Boundary terms in a cluster bound for the Hubbard model on a two-dimensional net with hexagons, 8-rings and five sites per cell at n = 1

Spin-½ electrons move on an infinite two-dimensional lattice with sites A, B, C, D and E in each cell. Each cell's bonds, with the far end's cell offset in brackets, are of four types:
  α: A–C, A–E
  β: B–D, B–D(0,1)
  γ: B–E, B–C(0,1)
  δ: D–A(1,1)
Coordination numbers are 3 for A and D, 4 for B, and 2 for C and E.

  H = −Σ_bonds t T_ij + Σ_sites (U/2) q_i²,

with T_ij = Σ_σ (c†_iσ c_jσ + h.c.) and q_i = n_i − 1. Here t = 1 and U = 16. There is n = 1 electron per site, and e is the ground-state energy per site.

Take the cluster B00 D00 A11 B11 C11 E11, with sites numbered 1 to 6 in that order. Sites are named by position, so B10 is site B of cell (1,0). Which equalities between the means of equivalent operators raise its lower bound on e most, starting from equal weights?

Bounds are rounded outwards (lower ones down, upper ones up). Gaps and percentages come from the printed numbers.

Averaging a ground state over the lattice's symmetries keeps its energy and gives equivalent terms equal means. The equivalent sites are C ~ E. So if a cluster operator h has the same total coefficient, for each type of term, as one cell of H, then 5e = ⟨h⟩, which is at least the lowest level λ of h over all sectors of particle number and Sᶻ. Particle–hole symmetry makes a chemical potential unnecessary. A cluster's means refer to the lowest state of h, or to a mixture if there are several. The cluster has the bonds α 35 36, β 12, γ 46, δ 23. Equal weights give
  h = −(T_23 + T_35 + T_36) − 2(T_12 + T_46) + 8(q_2² + q_3² + q_5² + q_6²) + 4(q_1² + q_4²),
and e ≥ −0.5630. The largest sector has 400 states. Some of the means that should agree are (uncertified)
  q_5² 0.015, q_6² 0.088;
  T_35 0.480, T_36 0.162.

Upper bounds come from trial states. Uncorrelated sites, filled at random so as to minimize just the on-site terms, have energy 0. A Hartree–Fock state (local spins up to 0.49, a net spin of 0.10 per site) gives e ≤ −0.1736. Separate strips holding 13/14 of the bonds, in matrix-product states of bond dimension 120, give e ≤ −0.1983. A gap is the distance from a lower bound to −0.1983, relative to the energy 0.1983 gained over the uncorrelated sites.

If operators F and G are equivalent in the lattice, a multiple of F − G may be added to h, and the best one forces ⟨F⟩ = ⟨G⟩. We write S_i for the spin at i, Y_ij = Σ_σ (c†_iσ c_jσ + h.c.)(n_i,−σ − n_j,−σ)² and S_ij = ½ c†_i σ c_j + h.c. (σ being the Pauli matrices). For the five types of operator whose means disagree most, among simple ones on up to three orbitals, imposing just the most violated relation gives
  S_3·S_6 − S_3·S_5, with mean 0.657: e ≥ −0.5333;
  Y_35 − Y_36, with mean 0.336: e ≥ −0.5479;
  T_35 − T_36, with mean 0.318: e ≥ −0.5498;
  q_6² − q_5², with mean 0.073: e ≥ −0.5145;
  q_5² S_3·S_6 − q_6² S_3·S_5, with mean 0.061: e ≥ −0.5289.
Each step below makes such trials and keeps the best, reoptimizing all coefficients. An arrow is a translation, and ~ another symmetry.
step | F | G | their sites | ⟨F⟩, ⟨G⟩ before | both after | lower bound | its rise as a share of the starting gap
1 | q_6² | q_5² | E11 ~ C11 | 0.088, 0.015 | 0.043 | −0.5145 | 13%
2 | Y_35 | Y_36 | A11 C11 ~ A11 E11 | 0.786, 0.101 | 0.280 | −0.4579 | 16%
3 | q_1² | q_4² | B00 → B11 | 0.085, 0.034 | 0.056 | −0.4395 | 5.0%
4 | S_3·S_6 | S_3·S_5 | A11 E11 ~ A11 C11 | −0.235, −0.626 | −0.260 | −0.4333 | 1.7%
5 | S_3·S_26 | S_3·S_25 | A11 D00 E11 ~ A11 D00 C11 | −0.010, −0.024 | −0.014 | −0.4331 | 0.1%
6 | T_36 | T_35 | A11 E11 ~ A11 C11 | 0.278, 0.274 | 0.276 | −0.4330 | 0.03%

At step 3 the largest mismatch, 0.356 between S_3·S_6 and S_3·S_5, would have gained 0.0057, against 0.0184 for the one kept. Steps 2, 4 and 5 bring in operators that h did not contain. Rounded to three decimals, the final certificate adds to h
  7.839(q_6² − q_5²) + 0.755(Y_35 − Y_36) + 3.453(q_1² − q_4²) + 0.134(S_3·S_6 − S_3·S_5) + 0.145(S_3·S_26 − S_3·S_25) + 0.26(T_36 − T_35).
With 0, 1, 2, … electrons the lowest levels are about 40.00, 23.84, 13.70, 5.25, −1.25, −2.164, −2.165, −2.164, −1.25, 5.25, 13.70, 23.84, 40.00. The proved minimum gives e ≥ −2.1650/5 = −0.4330.

Optimizing the weights of H's terms imposes 3 relations and gives −0.4405. Whole families, with P_ij = c†_i↑ c†_i↓ c_j↓ c_j↑ + h.c., X_ij = Σ_σ (c†_iσ c_jσ + h.c.)(n_i,−σ − ½) and R_kij = c†_k↑ c†_k↓ (c_i↓ c_j↑ + c_j↓ c_i↑) + h.c., add to that:
family | more relations | lower bound | share of that gap closed
+ S_i·S_j | 2 | −0.4339 | 2.7%
+ q_k² S_i·S_j | 5 | −0.4353 | 2.1%
+ P_ij | 2 | −0.4365 | 1.7%
+ q_i q_j | 2 | −0.4370 | 1.4%
+ q_i² q_j² | 2 | −0.4378 | 1.1%
+ Y_ij | 1 | −0.4395 | 0.4%
+ X_ij | 3 | −0.4398 | 0.3%
+ the families on up to two orbitals together | 12 | −0.4332 | 3.0%
+ the families on up to three orbitals together | 26 | −0.4330 | 3.1%
The single families' largest mismatches at the optimized weights are S_3·S_6 −0.227 against S_3·S_5 −0.628; q_2² S_3·S_6 −0.013 against q_2² S_3·S_5 −0.035; P_36 0.009 against P_35 0.006; q_3 q_5 −0.006 against q_3 q_6 −0.009; q_3² q_6² 0.010 against q_3² q_5² 0.007; Y_35 0.278 against Y_36 0.264; X_65 0.001 against X_56 −0.015.
The families S_k·S_ij, R_kij, q_k T_ij and q_k² T_ij, with nine relations in all, gain next to nothing alone and have no row. The last row took 0.5 s from a warm start, and the six chosen relations reach 100% of its gain over their starting point.

The gap 0.2347 of the best bound splits among the terms of H by the difference of their uncertified means:
term | coefficient per site | mean in the bound | in the best trial state | part of the gap
q_i² on A | 1.6 | 0.024 | 0.025 | 0.002
q_i² on B | 1.6 | 0.056 | 0.035 | −0.034
q_i² on C and E | 3.2 | 0.055 | 0.019 | −0.115
q_i² on D | 1.6 | 0.060 | 0.022 | −0.061
T_ij on α bonds | −0.4 | 0.275 | 0.330 | −0.022
T_ij on β bonds | −0.4 | 0.908 | 0.280 | 0.251
T_ij on γ bonds | −0.4 | 0.810 | 0.291 | 0.208
T_ij on δ bonds | −0.2 | 0.172 | 0.144 | 0.006

Result: −0.4330 ≤ e ≤ −0.1983, a gap of 118%. The lower bound comes from step 6, as worked above. The best mean-field energy found, −0.1736, is too high by 0.0247 to 0.2594.